Cutting planes from counting electrons and coupling spins: 5 electrons in 6 orbitals of BeS⁺ at 3.50 Å

BeS⁺, with its nuclei 3.50 Å apart along z. We keep 5 electrons in 6 localized ROHF/cc-pVTZ orbitals of the doublet, and freeze the other 14. Filled in the mean field: 1 = px(S), 2 = σ(Be–S). Half filled: 3 = py(S). Empty: 4 = σ*(Be–S), 5 = outer px(S), 6 = outer d(S). Outer orbitals lie beyond the valence shells.

H = Σ h_pq E_pq + ½ Σ (pq|rs)(E_pq E_rs − δ_qr E_ps), where E_pq = a_p†a_q + b_p†b_q, and a and b annihilate up and down electrons. Our bounds are for this finite model, defined by these rounded integrals, with h_pq = h_qp, (pq|rs) = (qp|rs) = (rs|pq) and all others zero. All energies are in millihartree.
h11 = −1997, h22 = −1539, h33 = −2009, h44 = −1781, h55 = −1084, h66 = −1316, h15 = −235, h24 = 323, h26 = 68, h46 = −72
(11|11) = 486, (11|22) = 237, (11|33) = 438, (11|44) = 354, (11|55) = 366, (11|66) = 457, (22|22) = 300, (22|33) = 239, (22|44) = 278, (22|55) = 209, (22|66) = 240, (33|33) = 501, (33|44) = 358, (33|55) = 341, (33|66) = 420, (44|44) = 349, (44|55) = 284, (44|66) = 355, (55|55) = 311, (55|66) = 346, (66|66) = 453
(12|12) = 8, (13|13) = 27, (14|14) = 20, (15|15) = 61, (16|16) = 88, (23|23) = 8, (24|24) = 104, (25|25) = 4, (26|26) = 15, (34|34) = 20, (35|35) = 9, (36|36) = 21, (45|45) = 5, (46|46) = 36, (56|56) = 17
(11|15) = 98, (11|24) = −121, (11|26) = −17, (11|46) = 13, (22|15) = 24, (22|24) = 23, (22|26) = −15, (22|46) = 24, (33|15) = 93, (33|24) = −123, (33|26) = −19, (33|46) = 17, (44|15) = 64, (44|24) = −71, (44|26) = −17, (44|46) = 20, (55|15) = 52, (55|24) = −79, (55|26) = −10, (55|46) = 8, (66|15) = 86, (66|24) = −120, (66|26) = −20, (66|46) = 16
(12|14) = −12, (12|16) = 1, (12|45) = −3, (12|56) = −3, (13|35) = 10, (14|16) = −3, (14|25) = −2, (14|45) = 5, (14|56) = 2, (15|24) = −36, (15|26) = −7, (15|46) = 8, (16|25) = −4, (16|45) = −1, (16|56) = 17, (23|34) = −12, (23|36) = −2, (24|26) = 9, (24|46) = −2, (25|45) = −3, (25|56) = 1, (26|46) = −22, (34|36) = 3

How far can a lower bound on the energy E of the lowest doublet be raised by linear inequalities that can be derived by hand, with no new matrix conditions? The variational 2-RDM (two-electron reduced density matrix) lower bound, or bootstrap, is a semidefinite program. Its unknowns are the one- and two-body moments (expectation values), and it minimizes ⟨H⟩ under conditions that the true state meets. The moments that it finds, the minimizer, need not be those of any state. They can be taken real, and averaged over spin rotations and the changes of orbitals' signs that leave H unchanged. For an open shell, averaging over rotations makes the program smaller but the bound weaker. We start with the sum rules ⟨N⟩ = 5, ⟨E_pq N⟩ = 5⟨E_pq⟩ and ⟨S²⟩ = ¾, and with ⟨O†O⟩ ≥ 0 for every O that removes two electrons (the P condition), adds two (Q) or moves one (G). At each step we try several further conditions, and keep the cheapest that gains at least three quarters as much as the best.

For orbital 1, say, α1 = a1†a1, β1 = b1†b1, α1′ = 1 − α1, n1 = E11, m1 = 2 − n1, q1 = n1 − 1, S1 is its spin, and z1, s1 and d1 project on zero, single and double occupation. A configuration lists the number of electrons in each orbital. The upper bound comes from a trial state, here the lowest doublet eigenvector, at −6117.832. Its main configurations, with their weights rounded down, are 221000 62.8%, 211100 19.4%, 201200 16.3%, 111110 0.34%, 021002 0.26%, 021200 0.16%. Numbers are computed in floating point unless they are called proved. Proved bounds are rounded outwards. Unproved energies and gains can be off by 1 in their last digit, as we round them so that they add up. Working uses the printed numbers, an expectation value given without working uses the unrounded moments, and a 0 may be a small number rounded.

Step 1. P, Q and G give −6123.582, which leaves a gap of 5.750. We show a few of the moments, rounded, in units of 10⁻⁴. We mostly pick ones that differ a lot from the trial state's, or that a test below depends on.
moment | meaning | trial state | minimizer
d4 | σ*(Be–S) doubly occupied | 1673 | 1735
m1 | holes in px(S) | 220 | 1111
m2 | holes in σ(Be–S) | 5312 | 4832
z2 | σ(Be–S) empty | 1661 | 1784
S2·S3 | spin correlation of σ(Be–S) and py(S) | −1474 | −1684
S3·S4 | spin correlation of py(S) and σ*(Be–S) | 117 | 438
E42 | an electron from σ(Be–S) to σ*(Be–S) | −1352 | −1607
Against the trial state, the minimizer changes the terms of H that move no electrons by +4.67. Among the others, it saves most on moving an electron from σ(Be–S) to σ*(Be–S) (−4.48), then two electrons from px(S) and σ(Be–S) to σ*(Be–S) and outer px(S) (−1.63), then an electron from px(S) to outer px(S) (−1.61).

To find the numbered tests, we scan thousands of simple inequalities at the minimizer, and pick a few that it breaks, favouring short ones with a large estimated gain.

(1) X = n4 − m2, the electrons in σ(Be–S) and σ*(Be–S) less 2, takes integer values, so X² ≥ X.
⟨X⟩ = ⟨n4 − m2⟩ = 5553 − 4832 = 721
⟨X²⟩ = ⟨m2 + n4 + 2 z2 + 2 d4 − 2 m2n4⟩ = 4832 + 5553 + 2(1784) + 2(1735) − 2(8474) = 475
⟨½X(X − 1)⟩ = ½(475) − ½(721) = −123, which is impossible. The trial state gives 22.6. Mixing in 123/145.6 ≈ 84% of the trial state would repair it, so alone it can close at most that much of the gap.

(2) While σ(Be–S) holds one electron, the other orbitals have spin 0 or 1, to make ½ in all. Then S2·S = ½(S² + S2² − (S − S2)²) is ¾ or −¼. So S2·S ≥ −¼ s2.
⟨S2·S⟩ = ⟨¾ s2 + S1·S2 + S2·S3 + S2·S4 + S2·S5 + S2·S6⟩ = ¾(1265) + (−180) + (−1684) + (−357) + 18 + (−6) ≈ −1260
⟨¼ s2 + S2·S⟩ = ¼(1265) + (−1260) ≈ −944, which is impossible. The trial state gives 380. So alone it can close at most 944/1324 ≈ 71% of the gap.

(3) W = 2 S2·S3 + S2·S4 vanishes unless σ(Be–S) has an unpaired electron. If only orbital 3 has one too, W ≥ −3/2, and if only 4 has, W ≥ −¾. If both have, W is ¾ in the quartet and −¾ ± ½√3 in the doublets. So, rounding down, W ≥ −(13/8) s2.
⟨(13/8) s2 + 2 S2·S3 + S2·S4⟩ = (13/8)(1265) + 2(−1684) + (−357) ≈ −1669, which is impossible. The trial state gives 155.

A condition's cost is its number of Lagrange multipliers: one for an equation or inequality, and r(r + 1)/2 for each spin block with r rows, which makes 2034 for P, Q and G. Its gain is the rise in the bound when we add it and solve again.
condition | cost | gain
(1) alone | 1 | 0.111
(2) alone | 1 | 1.560
(3) alone | 1 | 1.290
(1), (2) and (3) | 3 | 1.649
(2) for every choice of orbitals | 6 | 1.783
(1) for every choice of orbitals | 15 | 0.111
(3) for every choice of orbitals | 120 | 1.421
We keep (2) alone, and the gap falls to 4.190.

Step 2.
moment | meaning | trial state | minimizer
S2·S3 | spin correlation of σ(Be–S) and py(S) | −1474 | −1170
S3·S4 | spin correlation of py(S) and σ*(Be–S) | 117 | 335
S3·S5 | spin correlation of py(S) and outer px(S) | −18 | −70
S3·S6 | spin correlation of py(S) and outer d(S) | 1 | 24
E42² | a pair from σ(Be–S) to σ*(Be–S) | −6470 | −6844

(4) The spin of py(S) can couple to outer d(S) only while that holds one electron, and S3·S6 is −¾ in a singlet and ¼ in a triplet. So S3·S6 ≤ ¼ s6.
⟨¼ s6 − S3·S6⟩ = ¼(4) − 24 = −23, which is impossible. The trial state gives 0.8.

(5) The spin of outer px(S) can't pair fully with px(S), py(S) and σ*(Be–S) at once. They have spin j ≤ 3/2, and its product with a spin ½ is at least −(j + 1)/2. So S5·(S1 + S3 + S4) ≥ −(5/4) s5.
⟨(5/4) s5 + S1·S5 + S3·S5 + S4·S5⟩ = (5/4)(76) + (−34) + (−70) + (−58) = −67, which is impossible. The trial state gives 12. So alone it can close at most 67/79 ≈ 85% of the gap.

condition | cost | gain
(4) alone | 1 | 0.059
(5) alone | 1 | 0.237
(3) alone | 1 | 0.089
(4) and (5) | 2 | 0.292
(4) for every choice of orbitals | 30 | 0.073
(3) for every choice of orbitals | 120 | 0.186
The last addition has cut the gain of (3) from 1.290 to 0.089. We keep (5) alone, and the gap falls to 3.953.

Step 3.
moment | meaning | trial state | minimizer
m2 | holes in σ(Be–S) | 5312 | 4973
n5n6 | electrons in outer px(S) times electrons in outer d(S) | 1 | 30
S2·S3 | spin correlation of σ(Be–S) and py(S) | −1474 | −1194
S3·S6 | spin correlation of py(S) and outer d(S) | 1 | 24
E42² | a pair from σ(Be–S) to σ*(Be–S) | −6470 | −6807

(6) X = β2′ + α3 + β6 − α4 − α6 takes integer values, so X(X − 1) ≥ 0.
⟨½X(X − 1)⟩ = ⟨α4 + α6 + β2′α3 − β2′α4 − β2′α6 + β2′β6 − α3α4 − α3α6 + α3β6 + α4α6 − α4β6 − α6β6⟩ = 2552 + 52 + 832 − 2052 − 26 + 32 − 1363 − 33 + 17 + 19 − 24 − 50 = −44, which is impossible. The trial state gives 22.1. So alone it can close at most 44/66.1 ≈ 67% of the gap.

(7) W = S4·S6 − 2 S3·S6 vanishes unless outer d(S) has an unpaired electron. If only orbital 4 has one too, W ≥ −¾, and if only 3 has, W ≥ −½. If both have, W is −¼ in the quartet and ¼ ± ½√7 in the doublets. So, rounding down, W ≥ −(9/8) s6.
⟨(9/8) s6 + S4·S6 − 2 S3·S6⟩ = (9/8)(4) + (−8) − 2(24) = −51.5, which is impossible. The trial state gives 2.8.

(8) An orbital that is empty or doubly occupied acts as a spin ½ (Anderson's pseudospin), which adding a pair flips. W = ¼[(n5 − 1)(n6 − 1) + (E56² + E65²)] is a product of the pseudospins of outer px(S) and outer d(S). It is ¼ or −¾ if neither is singly occupied, and otherwise 0. So W ≤ ¼(1 − s5).
⟨¼(1 − s5) − W⟩ = ⟨¼ n6 + ½ d5 − ¼ n5n6 − ½ E65²⟩ = ¼(105) + ½(27) − ¼(30) − ½(73) = −4.25, which is impossible. The trial state gives 3.2. So alone it can close at most 4.25/7.45 ≈ 57% of the gap.

condition | cost | gain
(6) alone | 1 | 0.042
(7) alone | 1 | 0.053
(8) alone | 1 | 0.006
(3) alone | 1 | 0.063
(6), (7) and (8) | 3 | 0.078
(8) for every choice of orbitals | 30 | 0.027
(7) for every choice of orbitals | 120 | 0.053
(3) for every choice of orbitals | 120 | 0.077
We keep (3) alone, and the gap falls to 3.890.

Step 4.
moment | meaning | trial state | minimizer
d6 | outer d(S) doubly occupied | 43 | 50
m2q3 | holes in σ(Be–S) times excess electrons in py(S) | 0 | −160
S2·S3 | spin correlation of σ(Be–S) and py(S) | −1474 | −1030
E32² | a pair from σ(Be–S) to py(S) | 0 | 120
E42² | a pair from σ(Be–S) to σ*(Be–S) | −6470 | −6933
Against the trial state, the minimizer changes the terms of H that move no electrons by +5.08. Among the others, it saves most on moving a pair from σ(Be–S) to σ*(Be–S) (−4.81), then two electrons from px(S) and σ(Be–S) to σ*(Be–S) and outer px(S) (−1.49).

(9) The spin of outer d(S) can't pair fully with σ(Be–S) and σ*(Be–S) at once. They have spin j ≤ 1. So S6·(S2 + S4) ≥ −s6.
⟨s6 + S2·S6 + S4·S6⟩ = 5 + (−9) + (−10) = −14, which is impossible. The trial state gives 3. So alone it can close at most 14/17 ≈ 82% of the gap.

(10) X = α2′ + α3 + β3 − 1 takes integer values, so X(X − 1) ≥ 0.
⟨½X(X − 1)⟩ = ⟨1 − α2′ − α3 − β3 + α2′α3 + α2′β3 + α3β3⟩ = 10000 − 2478 − 5080 − 5080 + 1542 + 856 + 162 = −78, which is impossible. The trial state gives 0.

(11) W = ¼[(n2 − 1)(n3 − 1) + (E23² + E32²)] is a product of the pseudospins of σ(Be–S) and py(S). It is ¼ or −¾ if neither is singly occupied, and otherwise 0. So W ≤ ¼(1 − s3).
⟨¼(1 − s3) − W⟩ = ⟨¼ − ¼ q3 − ¼ s3 + ¼ m2q3 − ½ E32²⟩ = 2500 − ¼(159) − ¼(9835) + ¼(−160) − ½(120) = −98.5, which is impossible. The trial state gives 0.

condition | cost | gain
(9) alone | 1 | 0.013
(10) alone | 1 | 0.054
(11) alone | 1 | 0.142
(9), (10) and (11) | 3 | 0.156
(6), (7) and (8) | 3 | 0.067
(10) for every choice of orbitals | 30 | 0.054
(11) for every choice of orbitals | 30 | 0.155
(9) for every choice of orbitals | 60 | 0.013
(7) for every choice of orbitals | 120 | 0.044
We keep (11) alone, and the gap falls to 3.748.

Step 5.
moment | meaning | trial state | minimizer
d6 | outer d(S) doubly occupied | 43 | 51
S1·S3 | spin correlation of px(S) and py(S) | 12 | 80
S2·S3 | spin correlation of σ(Be–S) and py(S) | −1474 | −1034
S3·S6 | spin correlation of py(S) and outer d(S) | 1 | 16
E42² | a pair from σ(Be–S) to σ*(Be–S) | −6470 | −6851

(12) The spin of py(S) can couple to px(S) only while that holds one electron. So S1·S3 ≤ ¼ s1.
⟨¼ s1 − S1·S3⟩ = ¼(235) − 80 = −21.25, which is impossible. The trial state gives 3.5.

(13) W = S2·S6 − S3·S6 vanishes unless outer d(S) has an unpaired electron. If only orbital 2 has one too, W ≥ −¾, and if only 3 has, W ≥ −¼. If both have, W is 0 in the quartet and ±½√3 in the doublets. So, rounding down, W ≥ −⅞ s6.
⟨⅞ s6 + S2·S6 − S3·S6⟩ = ⅞(5) + (−10) − 16 ≈ −21.6, which is impossible. The trial state gives 4.2. So alone it can close at most 21.6/25.8 ≈ 84% of the gap.

(14) X = β2′ + α6 − β6 takes integer values, so X(X − 1) ≥ 0.
⟨½X(X − 1)⟩ = ⟨β6 + β2′α6 − β2′β6 − α6β6⟩ = 53 + 26 − 32 − 51 = −4, which is impossible. The trial state gives 2.8. So alone it can close at most 4/6.8 ≈ 59% of the gap.

A triangle inequality says that the probabilities of an occupation pattern on three spin orbitals and of its opposite have a nonnegative sum.
condition | cost | gain
(12) alone | 1 | 0.012
(13) alone | 1 | 0.020
(14) alone | 1 | 0.007
(10) alone | 1 | 0.000
(6), (7) and (8) | 3 | 0.039
(12) for every choice of orbitals | 30 | 0.037
(14) for every choice of orbitals | 30 | 0.010
(13) for every choice of orbitals | 120 | 0.025
all triangle inequalities | 440 | 0.039
We keep (6), (7) and (8), and the gap falls to 3.709.

Erdahl's T1 condition is ⟨O†O + OO†⟩ ≥ 0 for any sum O of products of three annihilators. The three-body terms cancel. T2 is like T1, but for products of a creator followed by two annihilators. T2′ extends T2 by letting each of its two squares add its own single annihilators, on any of the same orbitals, to O.
These five additions cost 7, and close 35% of the gap. Leaving out each addition in turn would lose 0.240, 0.251, 0.142, 0.114 and 0.039. For comparison, P, Q and G would leave 3.306 with all of T1 at a cost of 2695, or 0.073 with all of T2′ at a cost of 30201. On top of all of T2′, our inequalities would add next to nothing.

For the member of the multiplet with Sz = S, which S₊ annihilates, instead of the average over rotations, P, Q and G alone would cost 5772 and leave an energy gap of 1.762.

For the conditions that we kept, the Lagrange multipliers write H as a constant plus terms with nonnegative expectation values (a sum-of-squares certificate, too long to print). Rounding them and the trial state, checking in exact arithmetic and rounding the result outwards proves −6121.542 ≤ E ≤ −6117.832.
Evaluating the certificate in the trial state shows where the remaining gap is, rounded so as to add up: 0.565 in P, 1.058 in Q, 1.347 in G, 0.452 in (2), 0.101 in (5), 0.165 in (3) and 0.021 in (6), (7) and (8). The other condition has under 0.001.